Certified bond orders and charges of catechol in the Pariser–Parr–Pople model

The molecule is C₆H₆O₂, with the SMILES Oc1ccccc1O. Its eight heavy atoms, numbered in that order, have one π orbital each, and the eight bonds are 1–2–…–8 and 2–7. The Hamiltonian is H = −t Σ hᵢⱼ + Σ εᵢnᵢ + U Σ nᵢ↑nᵢ↓ + Σ Vᵢⱼ(nᵢ − zᵢ)(nⱼ − zⱼ), where hᵢⱼ = Σσ (c†ᵢσ cⱼσ + h.c.) hops along a bond. Here t = 2.4 eV and U = 11.13 eV. The site energy εᵢ is −12 eV on oxygens 1 and 8, and 0 elsewhere. The core charge zᵢ is 2 on atoms 1 and 8, and 1 elsewhere. The geometry is idealized as flat, with bonds of 1.4 Å, regular rings and radial bonds from the rings. The last sum has each pair of atoms once. At r Å apart, Vᵢⱼ is the Mataga–Nishimoto form U/(1 + Ur/14.4) rounded to 0.01 eV, which at the shortest distances gives 5.35 eV at 1.40 Å, 3.87 eV at 2.425 Å and 3.52 eV at 2.80 Å.

Consider the lowest state of this finite lattice model with 10 π electrons and total spin S = Sᶻ = 0, or the equal mixture if there are several. We bound its expectation values of 12 local operators X, such as h₄₅, n₁, n₄↑n₄↓ and S₄·S₅. A bond's order is ⟨hᵢⱼ⟩/2.

Bounds are rounded outwards (lower ones down, upper ones up, after a tiny safety margin that can shift even round values). Ratios and percentages come from the printed numbers.

The Hückel levels are −12.593, −12.402, −4.584, −2.309, −2.094, 2.471, 2.589 and 4.923 eV, so 10 free electrons close a shell below a gap of 4.565 eV. Atom by atom, the frontier orbitals are (0.12, −0.52, −0.06, 0.46, 0.46, −0.06, −0.52, 0.12) at −2.094 eV and (0.05, −0.31, 0.57, −0.28, −0.28, 0.57, −0.31, 0.05) at 2.471 eV. A Lanczos vector of spin 0 over 3136 determinants shows that the lowest singlet has ⟨H⟩ ≤ −38.8747 eV, against −37.4137 eV for the best determinant found, a correlation energy of 1.4610 eV. So that singlet's ⟨X⟩ lies between the least and greatest values over all moments that obey its ceiling on ⟨H⟩, make ⟨A†B⟩ a positive semidefinite matrix, and have ⟨A†Z⟩ = 0 for Z = Σnᵢ − 10 and the total Sᶻ and S⁺. They are also invariant under spin rotations and the symmetry (1↔8, 2↔7, 3↔6, 4↔5). A and B run over 1, cᵢσ, nᵢ, nᵢ↑nᵢ↓, cᵢ↑cᵢ↓ and the spins Sᵢ and the families below, together with adjoints, spin-rotated images and i ↔ j.

level | added | moments | ⟨H⟩ ≥ | room under the ceiling | room/correlation energy | seconds for all X
1 | nᵢ↓cᵢ↑ on the 8 atoms | 160 | −40.9545 | 2.0798 | 142% | 1.5
2 | c†c and cc on all 28 pairs (the D, Q and G conditions); Sᶻᵢcⱼ↑ + S⁻ᵢcⱼ↓ on the 8 bonds | 826 | −39.0959 | 0.2212 | 15% | 33
3 | nᵢcⱼ↑ on the 8 bonds; c†ⱼ↓cᵢ↑cᵢ↓ on the 8 bonds; Sᶻᵢcₖ↑ + S⁻ᵢcₖ↓ on the 10 pairs i, k two bonds apart | 1673 | −38.9868 | 0.1121 | 7.7% | 120
4 | stationarity conditions, ⟨[H, A†B]⟩ = 0, true of any eigenstate, for A and B of the form cᵢ↑ or nᵢ↓cᵢ↑ | 1711 | −38.9861 | 0.1114 | 7.6% | 120

Each end of each interval on ⟨X⟩ has its own verified certificate.

X | free electrons | level 1 | level 2 | level 3 | level 4 | symmetry-averaged trial state
h₁₂ | 0.319 | [−0.10, 1.15] | [0.33, 0.74] | [0.402, 0.691] | [0.511, 0.578] | 0.543
h₂₃ | 1.321 | [0.26, 1.82] | [0.88, 1.45] | [0.968, 1.385] | [1.058, 1.303] | 1.195
h₂₇ | 1.294 | [−0.05, 1.87] | [0.77, 1.43] | [0.867, 1.354] | [0.967, 1.263] | 1.129
h₃₄ | 1.331 | [0.28, 1.87] | [0.89, 1.48] | [0.984, 1.414] | [1.077, 1.332] | 1.216
h₄₅ | 1.333 | [0.00, 1.94] | [0.84, 1.53] | [0.949, 1.453] | [1.044, 1.366] | 1.220
h₄₅ − h₁₂ | 1.014 | [−0.71, 1.69] | [0.25, 1.05] | [0.368, 0.945] | [0.498, 0.824] | 0.677
n₁ | 1.975 | [1.62, 2.01] | [1.852, 1.973] | [1.8718, 1.9583] | [1.9053, 1.9308] | 1.9231
n₄ | 1.018 | [0.69, 1.36] | [0.91, 1.12] | [0.947, 1.092] | [0.994, 1.045] | 1.018
n₁↑n₁↓ | 0.975 | [0.62, 1.01] | [0.853, 0.973] | [0.8727, 0.9585] | [0.9054, 0.9331] | 0.9236
n₄↑n₄↓ | 0.259 | [0.01, 0.45] | [0.098, 0.240] | [0.120, 0.225] | [0.133, 0.210] | 0.173
S₁·S₂ | −0.010 | [−0.38, 0.38] | [−0.055, −0.003] | [−0.0455, −0.0078] | [−0.0374, −0.0122] | −0.0229
S₄·S₅ | −0.166 | [−0.70, 0.70] | [−0.42, −0.12] | [−0.373, −0.160] | [−0.356, −0.174] | −0.263

Level 2 proves that bond 4–5 has a higher order than 1–2 and that the interaction lowers ⟨n₄↑n₄↓⟩. Level 4 proves that the interaction lowers ⟨S₄·S₅⟩. No level proves that atom 4 has a negative π charge, as in the trial state. Subtracting level 4's intervals of h₄₅ and h₁₂ would give [0.466, 0.855], 1.19 times as wide as bounding the difference itself. Stationarity narrows the intervals by 15% for S₄·S₅ up to 77% for h₁₂.

A worse trial state raises the ceiling. At level 3 the interval for h₁₂ then grows like this:

ceiling raised by | room | interval | width/√room
0 | 0.1121 | [0.402, 0.691] | 0.86
0.1 | 0.2121 | [0.344, 0.741] | 0.86
0.3 | 0.4121 | [0.260, 0.813] | 0.86
2 | 2.1121 | [−0.135, 1.114] | 0.86

From the first row to the third, the width goes as the room to the power 0.50, near the ½ expected if the least energy at fixed ⟨X⟩ is quadratic in ⟨X⟩.